Sturmian bounds for H₈⁷⁺ as a piece of the simple cubic lattice

Nuclei 1–8, each of charge 1, are fixed at (0,0,1), (0,1,1), (1,1,0), (1,1,1), (1,1,2), (1,2,1), (2,0,1) and (2,1,1), in units of 2. An electron in ℝ³, at distances r₁, …, r₈ from them, has H = −½Δ − 1/r₁ − … − 1/r₈ in atomic units. We enclose its ground energy E.

Bounds are rounded outwards (lower ones down, upper ones up), and the ratios Mv/v up for E's lower bound and down for its upper one. Gaps and percentages of −E come from the printed bounds.

The point group C₂v makes the sites within {1,7}, {2,8} and {3,5} equivalent. The table gives the distances Rᵢⱼ, the potential of the other charges Zⱼ, and ⟨H⟩ (rounded up) in each nucleus's own 1s orbital. Distances, overlaps and matrices are shown rounded, but used unrounded.
site | to 1 | to 2 | to 3 | to 4 | to 5 | to 6 | to 7 | to 8 | Σ Zⱼ/Rᵢⱼ | 1s energy
1 | 0 | 2 | 3.46 | 2.83 | 3.46 | 4.47 | 4 | 4.47 | 2.13 | −2.59
2 | 2 | 0 | 2.83 | 2 | 2.83 | 2.83 | 4.47 | 4 | 2.53 | −2.96
3 | 3.46 | 2.83 | 0 | 2 | 4 | 2.83 | 3.46 | 2.83 | 2.39 | −2.84
4 | 2.83 | 2 | 2 | 0 | 2 | 2 | 2.83 | 2 | 3.21 | −3.56
6 | 4.47 | 2.83 | 2.83 | 2 | 2.83 | 0 | 4.47 | 2.83 | 2.36 | −2.81
Site 4 gives E ≤ −3.56, and merging all 8 units of charge gives E ≥ −32.

In the inner product of −½Δ + k²/2, k/rᵢ = Σₙ Pᵢₙ/n, where Pᵢₙ projects on the n² Sturmians of shell n about site i (hydrogen orbitals, all with exponent k). So H ≥ −k²/2 exactly when K = Σ ZᵢPᵢₙ/n is at most k (Birman–Schwinger). Past shell N, replacing 1/n by 1/(N+1) raises K and gives a lower bound on E, while replacing it by 0 gives an upper bound. As Σₙ Pᵢₙ = 1, either leaves a finite matrix.

For N = 1, K ≤ 4 + ½Σ ZᵢPᵢ₁, and that sum's nonzero eigenvalues are those of Mᵢⱼ = S(Rᵢⱼ)Zⱼ, with the overlap S(R) = (1+kR)e^(−kR). For a positive v, the top one lies between the least and greatest (Mv)ᵢ/vᵢ (Collatz–Wielandt). At k = 4.6, S(2) = 0.0010 and the rest are under 0.0005. With v = 1 the greatest ratio is 1.006. So K ≤ 4 + 1.006/2 ≤ 4.6, and E ≥ −10.58.
For the upper bound, K ≥ Σ ZᵢPᵢ₁. At k = 1.55, S(2) = 0.185, S(2.83) = 0.067, S(3.46) = 0.030, S(4) = 0.015 and S(4.47) = 0.0077. Here are M, with its columns summed over equivalent sites, and a v:
M | 1,7 | 2,8 | 3,5 | 4 | 6 | v | Mv/v
1 | 1.015 | 0.192 | 0.059 | 0.067 | 0.008 | 2 | 1.571
2 | 0.192 | 1.015 | 0.134 | 0.185 | 0.067 | 3 | 1.652
3 | 0.059 | 0.134 | 1.015 | 0.185 | 0.067 | 3 | 1.563
4 | 0.134 | 0.369 | 0.369 | 1 | 0.185 | 5 | 1.607
6 | 0.015 | 0.134 | 0.134 | 0.185 | 1 | 3 | 1.586
So K reaches 1.563 ≥ 1.55, and E ≤ −1.20125.

More shells, with k tuned, give these bounds in interval arithmetic. Only functions invariant under C₂v are needed, as the ground state is positive.
N | functions | tail 8/(N+1) | lower | upper | gap/(−E) | time
1 | 5 | 4 | −10.2 | −1.2 | 245% | 20 ms
2 | 18 | 8/3 | −5.63 | −1.91 | 101% | 20 ms
3 | 44 | 2 | −4.16 | −2.60 | 43% | 20 ms
4 | 86 | 8/5 | −3.80 | −3.16 | 17% | 30 ms
6 | 236 | 8/7 | −3.695 | −3.620 | 2.0% | 90 ms
8 | 500 | 8/9 | −3.682 | −3.658 | 0.65% | 0.3 s
12 | 1498 | 8/13 | −3.6752 | −3.6685 | 0.18% | 2.7 s
13 | 1869 | 4/7 | −3.6747 | −3.6694 | 0.14% | 3.7 s
From N = 8 to 13 the gap falls like N^−3.1. The upper bound passes site 4's −3.56 by N = 6. An uncertified Ritz calculation in 380 Gaussians gives −3.6727.

A cut only misprices the weight beyond it. Here, uncertified, are the N = 13 trial state's weights ⟨Pᵢₙ⟩ in percent, the Gaussians' ⟨1/rᵢ⟩ = −∂E/∂Zᵢ, and the same derivative of the N = 2 lower bound.
site | n=1 | 2 | 3 | 4 | 5 | 6 | 7 | n>7 | ⟨1/rᵢ⟩ | at N=2
1 | 0.4 | 2.3 | 9.4 | 23.2 | 31.9 | 22.3 | 6.6 | 3.9 | 0.352 | 1.13
2 | 4.4 | 12.5 | 26.8 | 32.8 | 17.6 | 3.3 | 0.7 | 1.9 | 0.517 | 1.34
3 | 3.2 | 11.1 | 27.5 | 35.4 | 17.9 | 2.5 | 0.6 | 1.8 | 0.499 | 1.26
4 | 45.6 | 37.2 | 13.3 | 2.4 | 0.9 | 0.2 | 0.1 | 0.3 | 1.12 | 2.08
6 | 3.2 | 11.5 | 28.6 | 36.1 | 16.8 | 1.5 | 0.6 | 1.7 | 0.505 | 1.28
So ⟨−½Δ⟩ ≈ −3.673 + 2×0.352 + 2×0.517 + 2×0.499 + 1.12 + 0.505 ≈ 0.69. Cutting only some sites from 8 shells to 2 drops the lower bound from −3.682 to −4.153 for {1,7} (13% of −E), −3.923 for {3,5} (6.6%), −3.918 for {2,8} (6.4%), −3.796 for {6} (3.1%) and −3.691 for {4} (0.25%).

Taking one nucleus away, with the others fixed, releases its repulsion less the rise in E:
removed | N | new E | repulsion lost | net energy released
1 | 8 | [−3.343, −3.324] | [2.1281, 2.1282] | [1.777, 1.802]
2 | 8 | [−3.226, −3.205] | [2.5342, 2.5343] | [2.064, 2.091]
3 | 9 | [−3.225, −3.209] | [2.3880, 2.3881] | [1.922, 1.944]
4 | 11 | [−2.8063, −2.7979] | [3.2071, 3.2072] | [2.330, 2.345]
6 | 11 | [−3.2149, −3.2067] | [2.3614, 2.3615] | [1.893, 1.907]
Losing nucleus 4 provably releases most among these.